Order of two Bloch levels at M in a hexagonal lattice with space group P3̄1c

A particle in the infinite continuum has H = −∇² + V, with

V = 1.5 C₁ + 0.8 C₂
C₁ = cos(2x − y) + cos(x − 2y) + cos(x + y)
C₂ = cos(3x − 2y + z) − cos(3x − y + z) − cos(2x − 3y − z) + cos(2x + y − z) + cos(x − 3y − z) − cos(x + 2y − z)

The coordinates are the phases bᵢ·r of the cell's reciprocal basis, so ∇² = ∂x² + ∂x∂y + ∂y² + 1.5∂z², with energies in units of ħ²b₁²/2m. Reciprocal vectors G = (h, j, l) have integer entries, and |G|² = h² + hj + j² + 1.5l².

At Bloch vector k = (1/2, 0, 0), sector A is odd under (x, y, z) → (−x, −x + y, z + π) and (−x, −y, −z). Sector B is even under (−x, −x + y, z + π) and (−x, −y, −z). Bound their lowest levels, E_A and E_B, and Δ = E_B − E_A.

Bounds and percentage ranges are rounded outwards (lower limits down, upper ones up), and each term in a sum's upper bound is rounded up. Percentages, and bounds on Δ for this V, come from the printed numbers.

Term by term V ≥ −(1.5×3 + 0.8×6) = −9.3, and subdividing the cell proves V ≥ v = −4.63.

Sector A has symmetrized waves of kinetic energy 0.25, 1.75, 1.75, …, of which ten are needed.

function | kinetic energy t | mean square
f₁ = sin(x/2) | 0.25 | 1/2
f₂ = sin(3x/2 − y) + sin(x/2 + y) | 1.75 | 1
f₃ = sin(3x/2 − 2y) − sin(x/2 − 2y) | 3.25 | 1
f₄ = sin(5x/2 − y) + sin(3x/2 + y) | 4.75 | 1
f₅ = sin(5x/2 − y + z) − sin(3x/2 + y − z) | 6.25 | 1
f₆ = sin(5x/2 − 2y + z) − sin(x/2 + 2y − z) | 6.75 | 1
f₇ = sin(3x/2 − 3y − z) | 8.25 | 1/2
f₈ = sin(5x/2 − 3y − z) + sin(x/2 − 3y − z) | 9.25 | 1
f₉ = sin(7x/2 − 2y + z) − sin(3x/2 + 2y − z) | 10.75 | 1
f₁₀ = sin(7x/2 − y + z) − sin(5x/2 + y − z) | 11.25 | 1

C₁f₁ = −(1/2) f₂ + (1/2) f₃ + (1/2) f₄
C₂f₁ = (1/2) f₅ − (1/2) f₆ + f₇ − (1/2) f₈ + (1/2) f₉ − (1/2) f₁₀
Vf₁ = −0.75 f₂ + 0.75 f₃ + 0.75 f₄ + 0.4 f₅ − 0.4 f₆ + 0.8 f₇ − 0.4 f₈ + 0.4 f₉ − 0.4 f₁₀

So f₁ has energy θ = 0.25, and squared couplings (after normalization) w₂ = 0.75²×2 = 1.125, w₃ = 0.75²×2 = 1.125, w₄ = 0.75²×2 = 1.125, w₅ = 0.4²×2 = 0.32, w₆ = 0.4²×2 = 0.32, w₇ = 0.8² = 0.64, w₈ = 0.4²×2 = 0.32, w₉ = 0.4²×2 = 0.32 and w₁₀ = 0.4²×2 = 0.32. W = V − v is nonnegative with mean 4.63 in f₁, so Cauchy–Schwarz gives W ≥ |Wf₁⟩⟨Wf₁|/⟨f₁, Wf₁⟩ (Aronszajn). This rank-one term lifts the lowest level of −∇² + v from −4.38 to at least E, for any E between that and the next level, −2.88, at which Σ w/(t + v − E) ≤ 4.63²/(E + 4.38) − 4.63. At E = −3 the left side is 1.125/0.12 + 1.125/1.62 + 1.125/3.12 + 0.32/4.62 + 0.32/5.12 + 0.64/6.62 + 0.32/7.62 + 0.32/9.12 + 0.32/9.62 ≤ 9.375 + 0.695 + 0.361 + 0.070 + 0.063 + 0.097 + 0.042 + 0.036 + 0.034 = 10.773 and the right is at least 10.903, so E_A ≥ −3. V averages 0.75 in f₂, so f₁ + u f₂ has energy (0.25 − 3 u + 5 u²)/(1 + 2 u²), and u = 0.28 gives E_A ≤ −0.17.

Sector B starts at t = 0.25, 0.75, 1.75, …, of which nine are needed.

function | t | mean square
g₁ = cos(x/2) | 0.25 | 1/2
g₂ = cos(3x/2 − y) + cos(x/2 + y) | 1.75 | 1
g₃ = cos(3x/2 − 2y) + cos(x/2 − 2y) | 3.25 | 1
g₄ = cos(5x/2 − y) + cos(3x/2 + y) | 4.75 | 1
g₅ = cos(5x/2 − y + z) − cos(3x/2 + y − z) | 6.25 | 1
g₆ = cos(5x/2 − 2y + z) − cos(x/2 + 2y − z) | 6.75 | 1
g₇ = cos(5x/2 − 3y − z) − cos(x/2 − 3y − z) | 9.25 | 1
g₈ = cos(7x/2 − 2y + z) − cos(3x/2 + 2y − z) | 10.75 | 1
g₉ = cos(7x/2 − y + z) − cos(5x/2 + y − z) | 11.25 | 1

C₁g₁ = (1/2) g₂ + (1/2) g₃ + (1/2) g₄
C₂g₁ = −(1/2) g₅ + (1/2) g₆ − (1/2) g₇ + (1/2) g₈ − (1/2) g₉
Vg₁ = 0.75 g₂ + 0.75 g₃ + 0.75 g₄ − 0.4 g₅ + 0.4 g₆ − 0.4 g₇ + 0.4 g₈ − 0.4 g₉

Here θ = 0.25, and w₂ = 0.75²×2 = 1.125, w₃ = 0.75²×2 = 1.125, w₄ = 0.75²×2 = 1.125, w₅ = 0.4²×2 = 0.32, w₆ = 0.4²×2 = 0.32, w₇ = 0.4²×2 = 0.32, w₈ = 0.4²×2 = 0.32 and w₉ = 0.4²×2 = 0.32. Now W has mean 4.63, and E = −3.89 lies between −4.38 and −3.88. The sum is 1.125/1.01 + 1.125/2.51 + 1.125/4.01 + 0.32/5.51 + 0.32/6.01 + 0.32/8.51 + 0.32/10.01 + 0.32/10.51 ≤ 1.114 + 0.449 + 0.281 + 0.059 + 0.054 + 0.038 + 0.032 + 0.031 = 2.058, against 4.63²/0.49 − 4.63 ≥ 39.118, so E_B ≥ −3.89. V averages 0.75 in g₂, so g₁ + u g₂ has energy (0.25 + 3 u + 5 u²)/(1 + 2 u²), and u = −0.28 gives E_B ≤ −0.17.

So far −3.72 ≤ Δ ≤ 2.83, which leaves the order open. Now let P project on a sector's n functions of least kinetic energy, listed above or not. Ritz's upper bound ignores the rest. Schur's lower bound keeps the couplings to them, but lowers V to −4.63 among them. Aronszajn's lowers W = V + 4.63 ≥ 0 to WP(PWP)⁻¹PW, and also bounds the second level, which Temple's inequality needs.

sector | n | Ritz (upper) | Schur | Aronszajn | Temple | (upper − best lower)/splitting | time
A | 1 | 0.25 | −3.36 | −3.00 | no bound | 1.6×10⁴% | 6 ms
A | 3 | −0.17 | −2.39 | −2.39 | no bound | 1.1×10⁴% | 5 ms
A | 9 | −0.33 | −1.60 | −1.22 | no bound | 4369% | 6 ms
A | 20 | −0.55 | −0.88 | −0.84 | −2.10 | 1423% | 9 ms
A | 47 | −0.714 | −0.743 | −0.741 | −0.962 | 133% | 18 ms
A | 106 | −0.7328 | −0.7349 | −0.7348 | −0.7629 | 9.8% | 51 ms
A | 221 | −0.734436 | −0.734532 | −0.734530 | −0.736713 | 0.46% | 0.2 s
B | 1 | 0.25 | −3.89 | −3.89 | no bound | 2.0×10⁴% | 4 ms
B | 4 | −0.17 | −3.00 | −2.53 | no bound | 1.2×10⁴% | 6 ms
B | 9 | −0.33 | −1.40 | −1.17 | no bound | 4123% | 6 ms
B | 22 | −0.57 | −0.82 | −0.79 | −4.16 | 1080% | 9 ms
B | 49 | −0.700 | −0.720 | −0.719 | −1.091 | 93% | 17 ms
B | 109 | −0.7123 | −0.7146 | −0.7145 | −0.7881 | 11% | 47 ms
B | 222 | −0.71404 | −0.71418 | −0.71418 | −0.72111 | 0.69% | 0.2 s

Hence 0.020256 ≤ Δ ≤ 0.020490, and A is lower. The table's percentages take the splitting as 0.020373. Among all the levels at this k (uncertified), E_A is band 1 and E_B is band 2.

First-order perturbation theory gives Δ = 0, missing the splitting. Second order gives 0.25 − 1.125/1.5 − 1.125/3 − 1.125/4.5 − 0.32/6 − 0.32/6.5 − 0.64/8 − 0.32/9 − 0.32/10.5 − 0.32/11 ≈ −1.4027 for A, which is provably too low, by 3260% to 3300% of |Δ|. For B it gives 0.25 − 1.125/1.5 − 1.125/3 − 1.125/4.5 − 0.32/6 − 0.32/6.5 − 0.32/9 − 0.32/10.5 − 0.32/11 ≈ −1.3227, which is provably too low, by 2970% to 3005% of |Δ|.

By Hellmann–Feynman, ⟨C⟩ is a level's slope in that term's amplitude. Every term has mean 0 in f₁ and g₁. The means in the converged states are uncertified, and the last column is proved.

term | mean in state A | in state B | Δ without the term
C₁ | −0.73 | −0.74 | [0.0635, 0.0638]
C₂ | −0.61 | −0.57 | [−0.000001, 0.000001]